Three strictly correlated electrons in an exponential dot with a dome-shaped core

In the continuous plane, three electrons have a density ρ that is the sum of a part ∝ (1 − r²/4)³ for r < 2, holding 1, and a part ∝ exp(−0.4r), holding 2. Pairs at distance d repel with w = 1/√(d² + 0.25). V is the least mean repulsion of any plan, a joint distribution of the 3 positions with density ρ.

Bounds on V are rounded outwards (lower ones down, upper ones up), and percentages come from the printed numbers unless stated otherwise.

A first bound uses only ∫r²ρ = 1·0.8 + 2·37.5 = 75.8. As Σ_{i<j} d² = 3Σ|r_i|² − |Σr_i|², the mean d² of the 3 pairs is at most 1·75.8 = 75.8, and since w is falling and convex in d², V is at least 3 times w at that d²: V ≥ 0.344.

Upper bounds. The mean number N(r) within r is 1, 2 at r = 1.20, 4.20. Cut ρ into 1200 thin annuli of equal weight, deal them into 400 equally likely configurations, optimize each one's angles and rotate it at random. Placing electrons at N(r) = t, 1 + t, 2 + t for 0 < t < 1 gives V ≤ 0.63553, the zigzag t, 2 − t, 2 + t gives 0.58605, and annealing the deal gives 0.58605 (1 s).

Lower bounds. Suppose w ≥ g = u(r) + u(r′) + Σ_{l≤L} K_l(r, r′) cos lθ at all radii and mutual angles θ, where each kernel K_l is positive semidefinite. Summed over all pairs and self-pairs, its term is a sum of squared multipole moments, which average at least those of ρ (zero for l > 0). So V ≥ 2∫ρu + ½∬ρρK₀ − ½Σ∫ρK_l(r, r). A semidefinite program finds g in 18 radial splines, and interval arithmetic checks it everywhere, lowering it slightly where needed. Gaps to the best plan are relative to its repulsion:
L | unknowns | V ≥ | gap | time | g at r = r′ = 2.4
0 | 171 | 0.56076 | 4.3% | 3 s | 0.206
1 | 342 | 0.58554 | 0.087% | 6 s | 0.267 + 0.068 cos θ
2 | 513 | 0.58555 | 0.085% | 8 s | 0.266 + 0.067 cos θ
3 | 684 | no gain | 0.085% | 8 s | 0.267 + 0.066 cos θ + 0.001 cos 2θ
Terms of g under 0.0005 in size are left out.

So 0.58555 ≤ V ≤ 0.58605. What follows is uncertified. In the best plan, multipole fluctuations account for 19% of the unrounded gap (l = 0), 16% (l = 1) and 9% (l = 3). The rest is any other l, w − g on the plan's pairs, and discretization.

The bound's derivative approximates the Kantorovich potential v = δV/δρ; a trap −v would balance the repulsion. The last three columns are averages over the best plan, for an electron at r and for the count within r:
r | N(r) | ρ | v − v(9.7) | outward force | distance to nearest neighbour | count's variance
0.43 | 0.20 | 0.32 | 0.619 | 0.046 | 3.8 | 0.16
0.81 | 0.60 | 0.22 | 0.589 | 0.11 | 2.9 | 0.24
1.1 | 0.91 | 0.14 | 0.550 | 0.16 | 2.4 | 0.08
1.5 | 1.21 | 0.055 | 0.488 | 0.16 | 2.5 | 0.16
2.4 | 1.50 | 0.020 | 0.368 | 0.11 | 3.1 | 0.25
3.4 | 1.79 | 0.013 | 0.272 | 0.083 | 3.8 | 0.17
4.6 | 2.10 | 0.0081 | 0.184 | 0.062 | 4.6 | 0.09
6.1 | 2.40 | 0.0044 | 0.107 | 0.043 | 5.8 | 0.24
9.7 | 2.80 | 0.0011 | 0 | 0.020 | 9.4 | 0.16

How closely the rounded series for g follow w at r = r′ = 2.4:
θ | w | L = 1 | L = 2 | L = 3
15° | 1.248 | 0.333 | 0.331 | 0.332
30° | 0.747 | 0.326 | 0.324 | 0.325
45° | 0.525 | 0.315 | 0.313 | 0.314
60° | 0.408 | 0.301 | 0.300 | 0.300
75° | 0.337 | 0.285 | 0.283 | 0.283
90° | 0.291 | 0.267 | 0.266 | 0.266
105° | 0.260 | 0.249 | 0.249 | 0.249
120° | 0.239 | 0.233 | 0.233 | 0.234
150° | 0.214 | 0.208 | 0.208 | 0.210
180° | 0.207 | 0.199 | 0.199 | 0.202

Each program's dual is a relaxed pair distribution. In any plan 3 + 2⟨Σ_{i<j} cos lθ⟩ is a mean square, but these distributions need to keep it nonnegative only for l ≤ L:
l | L = 1 | L = 2 | L = 3 | plan
1 | 0.6 | 0.6 | 0.6 | 0.6
2 | 3 | 3 | 3 | 2.9
3 | 1.5 | 1.8 | 1.6 | 1.6
4 | 3 | 3 | 3 | 2.5
5 | 2.5 | 1.8 | 2.2 | 5
6 | 5 | 5 | 5 | 4

Some of the plan's configurations, as radii and angles from the outermost, with their repulsion before rounding:
4.6 at 0°, 3.8 at 154°, 0.30 at 280°: repulsion 0.588
5.6 at 0°, 3.1 at 145°, 0.54 at 295°: repulsion 0.585
6.7 at 0°, 2.4 at 140°, 0.73 at 304°: repulsion 0.589
8.4 at 0°, 1.7 at 129°, 0.90 at 300°: repulsion 0.604
12 at 0°, 1.3 at 108°, 1.1 at 283°: repulsion 0.572